An electron and a repulsive charge in a hard sphere with a cubic field and a magnetic field

In atomic units and without spin, H = ½(p + A)² + 1/r + 0.05(x⁴ + y⁴ + z⁴ − 3x²y² − 3y²z² − 3z²x²), with A = 0.45(−y, x, 0), in the continuum ball r < 3, with ψ = 0 at its wall. Enclose E, the lowest level with L_z ≡ 0 mod 4 and odd parity in z. Levels are counted within that sector.

Bounds are rounded outwards (lower ones and floors down, upper ones up). Gaps come from the printed numbers.

Split off U = 0.05(x⁴ + y⁴ + z⁴ − 3x²y² − 3y²z² − 3z²x²) + 0.10125(x² + y²), which is at least −2.7 in the ball. The rest, including 0.45L_z, separates, and local energies bound its first levels:
level | orbital (m) | at least | with U = −2.7
1 | 2p (0) | 1.720 | −0.980
2 | 4f (0) | 3.214 | 0.514
3 | 6h (−4) | 3.524 | 0.824
4 | 3p (0) | 4.083 | 1.383
5 | 6h (0) | 5.324 | 2.624
6 | 8k (−4) | 6.187 | 3.487
7 | 5f (0) | 6.644 | 3.944

Try f = r(3 − r)Y(1, 0), where Y(ℓ, m) are normalized spherical harmonics with Condon–Shortley signs.
  (x⁴ + y⁴ + z⁴ − 3x²y² − 3y²z² − 3z²x²)Y(1, 0) = r⁴[(4√21/63)Y(3, 0) + (√2310/462)Y(5, 4) + (5√33/99)Y(5, 0) + (√2310/462)Y(5, −4)], and ⟨r⁴⟩ = 189/11.
  (x² + y²)Y(1, 0) = r²[(2/5)Y(1, 0) − (2√21/35)Y(3, 0)], and ⟨r²⟩ = 15/4.
With ⟨½p²⟩ = 7/6 and ⟨1/r⟩ = 7/12, E ≤ 7/6 + 7/12 + 0.15188 ≤ 1.902, and the variance is 0.5651. Temple's bound E ≥ ⟨H⟩ − variance/(ρ − ⟨H⟩) needs a floor ρ under level 2 but above ⟨H⟩, and 0.514 is too low.

To raise it, replace U by sU − 2.7(1 − s), so that every level rises with s. A floor ρ for one level then stays valid at larger s. There, each negative root of (H − ρ)v = μ(H − ρ)²v in a basis gives a floor ρ + 1/μ for one of the levels below (Lehmann). With 144 polynomials, and each s chosen beforehand from their Ritz values:
s | floor used | new floors, from level 1 | seconds, given the matrices
0.15 | 3.944 for level 7 | −0.554, 0.979, 1.256, 1.806, 3.098, 3.913 | 0.007
0.4 | 3.913 for level 6 | 0.151, 1.730, 1.984, 2.509, 3.882 | 0.007
0.85 | 3.882 for level 5 | 1.406, 3.007, 3.322, 3.767 | 0.007
0.95 | 3.767 for level 4 | 1.682, 3.281, 3.621 | 0.01
1 | 3.621 for level 3 | 1.820, 3.416 | 0.006
With ρ = 3.416 as the floor for level 2, the single function f gives E ≥ 1.9019 − 0.5651/1.514 ≥ 1.52. Two orthogonal functions, each normalized, do better:
function | row of H | row of H² | coefficient
r(3 − r)Y(1, 0) | 1.9019, 0.2032 | 4.182, 1.463 | 10
r³(3 − r)Y(3, 0) | 0.2032, 4.0379 | 1.463, 21.937 | −1
That mixture has ⟨H⟩ ≈ 190.1639/101 ≈ 1.8828, ⟨H²⟩ ≈ 410.877/101 ≈ 4.068 and variance 0.523, so 1.54 ≤ E ≤ 1.89.

Lehmann's lower bound is Temple's for the best mixture. Here it and Ritz's upper bound use polynomials in r, x, y and z that vanish at the wall, and Δ ≈ 1.60 is the distance to level 2.
degree | functions | Lehmann from 3.416 | Ritz | gap/Δ | seconds, given the matrices
2 | 1 | 1.52 | 1.91 | 0.24 | 0.003
3 | 2 | 1.70 | 1.89 | 0.12 | 0.003
4 | 4 | 1.772 | 1.851 | 0.049 | 0.003
5 | 6 | 1.782 | 1.851 | 0.043 | 0.003
6 | 11 | 1.798 | 1.828 | 0.019 | 0.003
8 | 24 | 1.8197 | 1.8211 | 8.8e-4 | 0.003
10 | 45 | 1.82032 | 1.82080 | 3.0e-4 | 0.004
12 | 76 | 1.820717 | 1.820730 | 8.1e-6 | 0.006
15 | 144 | 1.82072765 | 1.82072802 | 2.3e-7 | 0.01
The first floor, 0.514, is below E itself.

The best function has ⟨x⁴ + y⁴ + z⁴ − 3x²y² − 3y²z² − 3z²x²⟩ ≈ −2.17 (f has 0) and ⟨x² + y²⟩ ≈ 1.65 (f has 1.50), and its largest weights are 0.9821 on Y(1, 0), 0.0091 on Y(3, 0), 0.0045 on Y(5, 0), 0.0038 on Y(5, −4) and 4.3e-4 on Y(5, 4) (uncertified).

Scaling the applied fields:
factor | steps in s | level 2's floor before | after | lower | upper
0.1 | 1 | 2.944 | 3.236 | 1.72122 | 1.72123
0.3 | 1 | 2.404 | 3.242 | 1.72764 | 1.72765
0.7 | 2 | 1.324 | 3.403 | 1.76612 | 1.76613
1 | 5 | 0.514 | 3.416 | 1.82072 | 1.82073
1.3 | 5 | −0.526 | 2.441 | 1.89721 | 1.89723